Free energy of the spin-½ Heisenberg antiferromagnet on the square lattice with two types of bond at T = 8

The infinite square lattice has sites A and B in each cell (x,y). With a bare letter meaning cell 0, the bonds of type 1 are the translates of A–A(0,1) and A–B; those of type 2 are the translates of A–B(−1,0) and B–B(0,1). Each site has Pauli matrices σ = (X, Y, Z), and H is the sum of σᵢ·σⱼ over bonds of type 1 and 2 σᵢ·σⱼ over bonds of type 2. Bound f = −T ln tr e^(−H/T) per site.

Bounds are rounded outwards (lower ones down, upper ones up). Gaps and their scale Δ come from the printed numbers, and Δ is rounded up.

Cover the lattice with copies of a tile of N sites. The product of their Gibbs states gives Nf ≤ −T ln tr e^(−H_tile/T) + ⟨cut bonds⟩ (Gibbs–Bogoliubov).

The tile 1 = B, 2 = A(1,0) has these levels.
total spin 0: −6
total spin 1: 2
The trace is e^(3/4) + 3e^(−1/4) ≈ 4.4534, and the cut bonds average zero, so f ≤ −5.9746.

The tile 1 = B, 2 = A(1,0), 3 = B(0,1), 4 = A(1,1), repeated by (1,0) and (0,2), has these levels.
total spin 0: −7 − 2√13, −7 + 2√13
total spin 1: −3 − 2√5, −1, −3 + 2√5
total spin 2: 7
The trace is e^(1.7764) + 3e^(0.93402) + 3e^(1/8) + e^(−0.0264) + 3e^(−0.1840) + 5e^(−7/8) ≈ 22.496, so f ≤ −6.2266.

The tile 1 = B(0,−1), 2 = A(1,−1), 3 = B, 4 = A(1,0), 5 = B(0,1), 6 = A(1,1), repeated by (1,0) and (0,3), has these levels.
total spin 0: the characteristic polynomial has the factor E³ + 28E² + 124E − 144, and the levels are −22.092, −4 − 2√5, −6.858, −4 + 2√5, 0.950
total spin 1: −16.084, −11.933, −1 − √57, −7.488, −4.569, 0.653, 0.864, 4.558, −1 + √57
total spin 2: −6, 5 − √17, 4 (×2), 5 + √17
total spin 3: 12
With them unrounded, the trace is e^(2.76) + 3e^(2.01) + 3e^(1.49) + 3e^(1.07) + e^(1.06) + … ≈ 113.09, so f ≤ −6.3042.

These are the bounds from the tiles found to keep the most squared coupling, with times that leave out that search.
N | bonds kept | f ≤ | time
2 | 1 of 4 | −5.9746 | <0.01 s
4 | 4 of 8 | −6.2266 | <0.01 s
6 | 7 of 12 | −6.3042 | 0.01 s
8 | 10 of 16 | −6.3433 | 0.02 s
10 | 13 of 20 | −6.3667 | 0.1 s
12 | 16 of 24 | −6.3823 | 1 s

Now order the sites by y, then x, then letter. Give each a shield, a few earlier sites, and let h be its bonds to earlier sites. By strong subadditivity, f is at least the mean over sites of ⟨h⟩ − T[S(site and shield) − S(shield)]. Each term alone is at least −T ln λmax(R), where R is e^(−h/T) traced over the site.
A has the earlier neighbours B(−1,0), A(0,−1), and R has eigenvalues 2.061, 2.354 (×3). Its shield then grows by B(0,−1), A(1,−1), B(1,−1), A(−1,0).
B has the earlier neighbours A, B(0,−1), and R has eigenvalues 2.061, 2.354 (×3). Its shield then grows by A(1,−1), B(1,−1), B(−1,0), A(2,−1).
So −4 ln(2.354 × 2.354) gives f ≥ −6.85. The Markov entropy decomposition instead minimizes that mean over density matrices that agree wherever their images under H's symmetries overlap, with shields grown to k sites. Its gap to the best tiling's f ≤ −6.3823 is given relative to Δ = 1.05, the most that the best lower bound lets f lie below −T ln 2.
k | unknown averages | f ≥ | gap/Δ | time
2 | 6 | −6.8003 | 40% | 0.09 s
3 | 16 | −6.6173 | 22% | 0.08 s
4 | 52 | −6.6047 | 21% | 0.2 s
5 | 176 | −6.5993 | 21% | 0.6 s
6 | 692 | −6.5947 | 20% | 7 s

These are some uncertified averages in the density matrices that attain those bounds, with a dash where none of them holds the sites.
average | k = 2 | k = 3 | k = 6
⟨XX⟩ on A, A(0,1) | −0.237 | −0.158 | −0.151
⟨XX⟩ on A, B | −0.237 | −0.152 | −0.127
⟨XX⟩ on A, B(−1,0) | −0.307 | −0.298 | −0.290
⟨XX⟩ on B, B(0,1) | −0.307 | −0.296 | −0.291
⟨ZZ⟩ on A, B(0,−1) | 0.320 | 0.085 | 0.044
⟨ZZ⟩ on B(−1,0), A(0,−1) | 0.320 | 0.113 | 0.089
⟨ZZ⟩ on B(−1,0), B(0,−1) | – | −0.185 | −0.019
⟨ZZ⟩ on A, A(1,−1) | – | −0.263 | −0.017

For comparison, the high-temperature series −T ln 2 − (15/2)T⁻¹ − 9T⁻² + (107/4)T⁻³ is no bound. It is set beside the bounds on f here.
T | k = 5 ≥ | tiles ≤ | series
32 | −22.424 | −22.379 | −22.423
16 | −11.593 | −11.498 | −11.588
8 | −6.600 | −6.382 | −6.571
4 | −4.896 | −4.370 | −4.792
2 | −4.819 | −3.881 | −4.043